⁸Li in the p3/2–p1/2 shell model with a surface delta force, spin 3

⁸Li is modelled as one proton and three neutrons outside an inert ⁴He core, in the finite basis of the orbits 0p3/2 and 0p1/2 at ε = 0 and 3 MeV. They interact only through the surface delta force −4πA δ(Ω₁₂), with all radial integrals set to 1 and A = 1.5 MeV for pairs of isospin 0 and 1.2 MeV for isospin 1. Bound E, the lowest of the 5 levels with spin I = 3.

After allowing for any numerical error, bounds are rounded outwards (lower ones down, upper ones up). Gaps come from the printed numbers, and each set of other percentages is rounded to sum to 100%, counting any unlisted rest.

Diagonal elements of the interaction V, in MeV:
p3/2–p3/2, J = 0…3: −2.40, −1.80, −0.48, −1.80
p3/2–p1/2, J = 1, 2: −3.00, −1.80 (T = 0) and 0, −0.96 (T = 1)
p1/2–p1/2, J = 0, 1: −1.20, −1.50
Between J = 0 pairs in p3/2, p1/2, V ≈ [−2.40, −1.70; −1.70, −1.20].

Average over all determinants of protons (p3/2)¹, neutrons (p3/2)³. Pair counts times means of the unrounded V, isospin 0 then 1, are 1.875·(−1.8000) + 4.125·(−0.8000) for p3/2–p3/2. With Σε = 0, this centroid, taken without regard to spin, is −6.68.

H is the sum over 6 pairs of V + (ε₁ + ε₂)/3, whose lowest eigenvalues, with their (J, T), are at least −3.900 (1, 0), −3.133 (0, 1), −1.801 (3, 0) and −0.947 (2, 1). So E ≥ 6·(−3.900) ≥ −23.40. By Yang's bound one pair state holds at most 4·10/(2·12) = 5/3 pairs, so filling the multiplets gives E ≥ 5·(−3.900) + 1·(−3.133) ≥ −22.64.

Minimizing ⟨H⟩ over two-body density matrices that obey necessary conditions gives a lower bound. Coupled to good angular momentum, the matrix has 15 entries, with ⟨I²⟩ = 12 (which fixes the spin only on average) and ⟨T²⟩ ≥ 2. D, Q and G require ⟨O†O⟩ ≥ 0 for O = aa, a†a† and a†a, and T1 and T2 require ⟨O†O + OO†⟩ ≥ 0 for a†a†a† and a†a†a, in blocks labelled by the rank and isospin of O. Where a row's optimum clearly violates a block not yet imposed, one is named. The last row gives up isospin averaging, to fix exactly Z = 1 valence proton.
conditions | blocks, largest size | E ≥ | gap | violated eigenvalue | time
D | 6, 3 | −10.835 | 83% | G(1, 0): −0.27 | 20 ms
DQ | 12, 3 | −10.835 | 83% | G(1, 0): −0.27 | 20 ms
DG | 14, 4 | −8.482 | 31% | T1(1/2, 1/2): −0.12 | 30 ms
DQG | 20, 4 | −8.482 | 31% | T1(1/2, 1/2): −0.12 | 30 ms
+T1 | 27, 5 | −8.069 | 21% | T2(1/2, 1/2): −0.068 | 40 ms
+T2 | 36, 17 | −7.799 | 15% | – | 80 ms
+sharp Z | 40, 33 | −7.114 | 0.24% | – | 0.2 s
From above, diagonalization (6 states, 20 ms) gives −7.103. So −7.114 ≤ E ≤ −7.103 MeV, with the lower bound from the +sharp Z row, whose own certificate isn't printed. Gaps to that upper bound are shares of 4.50 MeV, the depth of V's lowest eigenvalue.

In the trial state, the DQG certificate's squares make up its gap of 1.379 MeV (D 53%, G 47%). Of its 8 G blocks, this matters most. Listed, from unrounded values, are the lowest eigenvalue at the DQ optimum, the MeV lost if the block is dropped, its squares' value in the trial state, and the main transitions in its leading square.
block | eigenvalue | loss | value | transitions
(1, 0) | −0.27 | 1.5 | 0.64 | 73% p1/2→p3/2, 16% p1/2→p1/2, 6% p3/2→p3/2

The orbits' occupations (uncertified), and the number of pairs in the fullest J = 0 isotriplet:
optimum | p3/2 | p1/2 | pairs
DQ | 3.25 | 0.75 | 1.75
DQG | 3.80 | 0.20 | 0.78
+T1 | 3.53 | 0.47 | 0.63
+T2 | 3.50 | 0.50 | 0.49
diagonalization | 3.80 | 0.20 | 0.48

The lowest level of each of these spins, with the same H, has these two lower bounds and upper bound:
I | DQG | +T2, proton number fixed exactly | E ≤
0 | −12.07 | −8.33 | −5.38
1 | −11.67 | −9.14 | −8.33
2 | −10.43 | −8.78 | −8.66
3 | −8.49 | −7.12 | −7.10
4 | −4.77 | −3.49 | −3.47
These figures can't order I = 1 against I = 2. Above the I = 2 level, I = 3 lies at 1.54 to 1.68, I = 0 lies at 0.33 to 3.40 and I = 4 lies at 5.17 to 5.31 MeV.